The dipole moment μ_z of ClSN from density matrices under an energy cap

ClSN lies in the yz plane, with z pointing from S to N and Cl on the +y side. It has Cl–S = 2.24 Å, S–N = 1.46 Å and ∠ClSN = 119°. Ĥ is the Coulomb Hamiltonian of 10 electrons (30 more are frozen) in 8 orbitals: 14a′² 3a″² 15a′² 4a″² 16a′² of Hartree–Fock (RHF) in cc-pVDZ, and the 3 virtual combinations closest to the STO-3G space. Its rounded integrals define a finite-basis problem, not the continuum one. Energies are in mEh, with totals counted from E(RHF) = −911.391 Eh. The Fock levels are 14a′ −592 (57% on N), 3a″ −562 (63% on S), 15a′ −452 (96% on Cl), 4a″ −446 (90% on Cl), 16a′ −415 (52% on Cl), 5a″ 88 (65% on N), 17a′ 100 (53% on S) and 18a′ 513 (58% on S). Percentages are uncertified weights of orbitals on atoms and, below, of vectors in excitations i → a of the RHF determinant (only the largest are listed).

ψ is the lowest of 606 ¹A′ states (in Cs), and A is the dipole moment μ_z, Σqz over all charges q, about the centre of nuclear charge (in D). Operators are projected on these states. Enclose ⟨A⟩ in ψ by semidefinite programs over the 583 elements of the one- and two-electron density matrices, given the electron number N, the spin S and an upper bound U on the energy. Bounds are rounded outwards. Widths are taken from the printed bounds; other table entries, intermediate steps and diagnostics use unrounded values.

The one-electron matrix of A has the rounded eigenvalues −7.86, −7.84, −4.19, −1.67, −1.23, 2.69, 4.16, 4.17, and the frozen electrons add 2.64. Filling the unrounded ones from either end with 5 pairs gives A₋ = −43 ≤ A ≤ A₊ = 18.9. Shell by shell, RHF gives 2.641 (frozen electrons) − 2×5.016 (14a′) − 2×2.662 (3a″) + 2×3.742 (15a′) + 2×3.132 (4a″) − 2×0.636 (16a′) ≈ −0.24. Every state has ⟨O†O⟩ ≥ 0 for O ~ aa (D), a†a† (Q) and a†a (G), and ⟨O†O + OO†⟩ ≥ 0 for aaa (T1) and a†aa (T2). For O ~ a†a that keep its spin and spatial symmetry, the eigenstate ψ also obeys 13 Brillouin equations ⟨[Ĥ, O]⟩ = 0 (B) and, being the lowest, stability, ⟨[O†, [Ĥ, O]]⟩ ≥ 0 (St). So ⟨A⟩ lies between the extremes of A over all density matrices that pass these tests and have ⟨Ĥ⟩ ≤ U; no gap is needed. With U = −77.15, from full CI, verified dual solutions give these intervals, whose widths are in units of 0.167, the distance from RHF's −0.240 to the uncertified true −0.407:
conditions | largest block | seconds | energy ≥ | ⟨A⟩ | width
D and occupations ≤ 2 | 21 | 0.97 | −5203 | [−30.9, 18.9] | 300
DQ | 21 | 1.1 | −402 | [−11.6, 6.5] | 110
DQG | 34 | 3.6 | −83.1 | [−1.7, 0.8] | 15
DQG + B | 34 | 3.1 | −83.1 | [−0.85, −0.10] | 4.5
DQG + T1 + T2 | 260 | 120 | −77.58 | [−0.75, −0.07] | 4.1
DQG + T1 + T2 + B | 260 | 120 | −77.58 | [−0.50, −0.32] | 1.1

B removes 70% of the DQG width. It cannot raise the energy bound, since the relaxed set is closed under orbital rotations. T1 and T2 take the distance from that bound to U from 5.95 to 0.43, for which a square-root law predicts a width of 2.5×√(0.43/5.95) ≈ 0.67; it is 0.68. Keeping occupations between 0 and 2, DQG + B gives [−0.95, −0.01] without D, [−1.6, 0.1] without Q and [−10.0, 2.7] without G.

On states of this N and S, with the squares O†O sorted by O's spin, the DQG certificates read, with rounded multipliers, A + 1.7 ⪰ 0.106(U − Ĥ) + squares, whose mean in ψ includes 75% from singlet G, 9.5% from triplet G and 7.4% from singlet Q; and 0.8 − A ⪰ 0.105(U − Ĥ) + squares, whose mean in ψ includes 74% from singlet G, 10% from triplet G and 8.7% from singlet Q. DQG's extreme one-electron density matrices (uncertified) differ most in:
element | of A | at the minimum | in ψ | at the maximum
16a′–17a′ | 3.4 | −0.031 | 0.060 | 0.151
4a″–5a″ | 1.89 | −0.157 | −0.098 | −0.050
3a″–5a″ | 2.71 | −0.106 | −0.083 | −0.053
14a′–17a′ | 1.35 | 0.086 | 0.103 | 0.125
The minimum has |⟨[Ĥ, O]⟩| = 120 for the rotation of 16a′ into 17a′, and a violated doublet T2 condition, led by a†(17a′) a(17a′) a(16a′). The maximum has |⟨[Ĥ, O]⟩| = 120 for the rotation of 16a′ into 17a′, and a violated doublet T2 condition, led by a†(3a″) a(5a″) a(14a′).

Looser caps give these intervals, beside the extremes over genuine states under the same cap:
cap U | all ¹A′ states (uncertified) | DQG | DQG + B | DQG + B + St
none | – | [−43.0, 18.9] | [−42.6, 13.6] | [−21.2, 5.8]
0 (RHF) | [−5.0, 4.0] | [−5.2, 4.2] | [−2.7, 1.1] | [−2.7, 1.0]
−71.6 (CISD) | [−1.6, 0.8] | [−2.2, 1.3] | [−1.1, 0.1] | [−1.1, 0.1]
−77.15 (full CI) | [−0.436, −0.377] | [−1.7, 0.8] | [−0.85, −0.10] | [−0.85, −0.10]

Under the RHF and CISD caps, DQG + B gives a narrower interval than perfect knowledge of which density matrices belong to states would. With no cap, B and St leave 44% of DQG's interval, and B alone 91%. The RHF value, −0.239998, is first excluded by DQG + T1 + T2 + B, and that proves that correlation in this space lowers ⟨A⟩ by 0.08 to 0.27 D. ⟨A⟩ is negative, as DQG + B is the first to prove.